Bounds on the magnetization of the site-dependent Hubbard model on the staggered dimer ladder at n = 3/2

Spin-½ electrons move on an infinite one-dimensional lattice with sites A, B, C and D in each cell. Each cell's bonds, with the far end's cell offset in brackets, are of three types:
  α (strong legs): A–B, D–C(1), with t = 1
  β (weak legs): C–D, B–A(1), with t = 0.3
  γ (rungs): A–C, B–D, with t = 0.5
Each site has three bonds.

  H = −Σ_bonds t T_ij + Σ_sites U d_i,

with T_ij = Σ_σ (c†_iσ c_jσ + h.c.), n_i = n_i↑ + n_i↓ and d_i = n_i↑ n_i↓. Here U = 4 on A and D; U = 0 on B and C. There are n = 3/2 electrons per site, or 6 per cell. Let m be twice the total Sᶻ per site, and e(m) the lowest energy per site at that m. How large can m be in a ground state, with and without a field term −b m?

Bounds are rounded outwards (lower ones down, upper ones up), the lines' intercepts down and trial values Φ up. Percentages come from the printed numbers, and the percentage of saturation is rounded up.

Lower bounds come from Anderson's argument. In a symmetry-averaged state equivalent terms have equal means, so one cell of H − μ Σ n_i − 2bSᶻ has the same mean as any cluster operator h with the same total coefficient for each type of term. That mean is at least the lowest level of h over all particle numbers. The equivalent sites are A ~ D and B ~ C. The coefficients are optimized on the sites A0 B0 D0 A1, and then on A0 B0 C0 D0 A1 B1 C1, there with T_ij and S_i·S_j allowed on further pairs (S_i the spin at i), in 5 s a point. Sites are named by position, so B1 is site B of cell 1. Upper bounds are from matrix-product states of bond dimension up to 56. The gap between the two is given relative to the energy 0.1641 that the lowest trial state gains over uncorrelated sites, filled at random so as to minimize just the on-site terms. These have energy 0.

At m = 1/8, with sites numbered from 1 as listed, the coefficients on four sites, at μ = 3.85 and b = 0.04, round to
  h = −2 T_12 − 0.6 T_24 − T_23 + 4.13 d_1 + 2.52 d_3 + 1.35 d_4 − 4.01 n_1 − 2.44 n_3 − 1.25 n_4 − 7.7 n_2 − 0.1 Sᶻ_1 − 0.06 Sᶻ_3 − 0.16 Sᶻ_2.
With 0, 1, 2, … electrons the lowest levels are about 0.00, −8.82, −17.44, −20.52, −22.66, −23.858, −23.854, −23.59, −22.80. The proved minimum gives e ≥ [−23.8579 + 3.85 × 6 + 0.04 × 0.5]/4 ≥ −0.1845. A separate certificate, not shown, has less rounded coefficients, and its own minimum over all particle numbers gives −0.1844.

At m = 3/8, the coefficients on four sites, at μ = 3.89 and b = 0.07, round to
  h = −2 T_12 − 0.6 T_24 − T_23 + 4.26 d_1 + 2.46 d_3 + 1.28 d_4 − 4.16 n_1 − 2.42 n_3 − 1.2 n_4 − 7.78 n_2 − 0.13 Sᶻ_1 − 0.1 Sᶻ_3 − 0.05 Sᶻ_4 − 0.28 Sᶻ_2.
The levels are about 0.00, −8.96, −17.61, −20.82, −22.98, −24.116, −24.115, −23.90, −23.12. The proved minimum gives e ≥ [−24.1164 + 3.89 × 6 + 0.07 × 1.5]/4 ≥ −0.1679.

The table's other lower bounds, including all those on 7 sites, come from separate certificates that are not shown. Unless stated otherwise, what follows uses the better lower bound in each row. Full polarization is m = 1/2. Each certificate holds at every m, as a line of slope b below e(m).
m | lower bound, 4 sites | lower bound, 7 sites | upper bound | gap | the better bound's line
0 | −0.1877 | −0.1679 | −0.1641 | 2.3% | −0.1679
1/8 | −0.1844 | −0.1675 | −0.1629 | 2.8% | −0.1685 + 0.008m
1/6 | −0.1820 | −0.1671 | −0.1621 | 3.0% | −0.1701 + 0.018m
1/4 | −0.1763 | −0.1636 | −0.1597 | 2.4% | −0.1749 + 0.045m
1/3 | −0.1706 | −0.1597 | −0.1568 | 1.8% | −0.1754 + 0.047m
3/8 | −0.1679 | −0.1578 | −0.1552 | 1.6% | −0.1755 + 0.047m
1/2 | −0.1555 | −0.1512 | −0.1504 | 0.49% | –
At full polarization any large enough b will do, so no line is listed.

Without a field, no line may lie above a trial energy at the ground state's m. Here the state with m = 0 reaches −0.1641, so m ≤ (−0.1641 + 0.1749)/0.045 ≤ 0.24. That is 48% of saturation at most. By convexity and spin reversal e(0) is the minimum, so full polarization costs at least −0.1512 + 0.1641 = 0.0129 and at most −0.1504 + 0.1679 = 0.0175 per site. To beat the state with m = 1/4, saturation needs b ≥ (−0.1512 + 0.1597)/0.25 ≥ 0.034.

In a field, m minimizes e − bm. A line a + sm and a trial value Φ of e − bm then require a + (s − b)m ≤ Φ.
  At b = 0.02 the state with m = 1/6 reaches −0.1654, so m ≤ (−0.1654 + 0.1754)/(0.047 − 0.02) ≤ 0.38.
  At b = 0.04 the state with m = 1/2 reaches −0.1704, so m ≥ (−0.1704 + 0.1679)/(0 − 0.04) ≥ 0.06.

Convexity also brackets the field that holds a given m between chords (lower limits under 0.01 are left out):
  m = 1/8: b ≤ (−0.1504 + 0.1675)/0.375 ≤ 0.05
  m = 1/6: b ≤ (−0.1504 + 0.1671)/(1/3) ≤ 0.06
  m = 1/4: b ≤ (−0.1504 + 0.1636)/0.25 ≤ 0.06
  m = 1/3: b ≥ (−0.1597 + 0.1629)/(5/24) ≥ 0.01 and b ≤ (−0.1504 + 0.1597)/(1/6) ≤ 0.06
  m = 3/8: b ≥ (−0.1578 + 0.1621)/(5/24) ≥ 0.02 and b ≤ (−0.1504 + 0.1578)/0.125 ≤ 0.06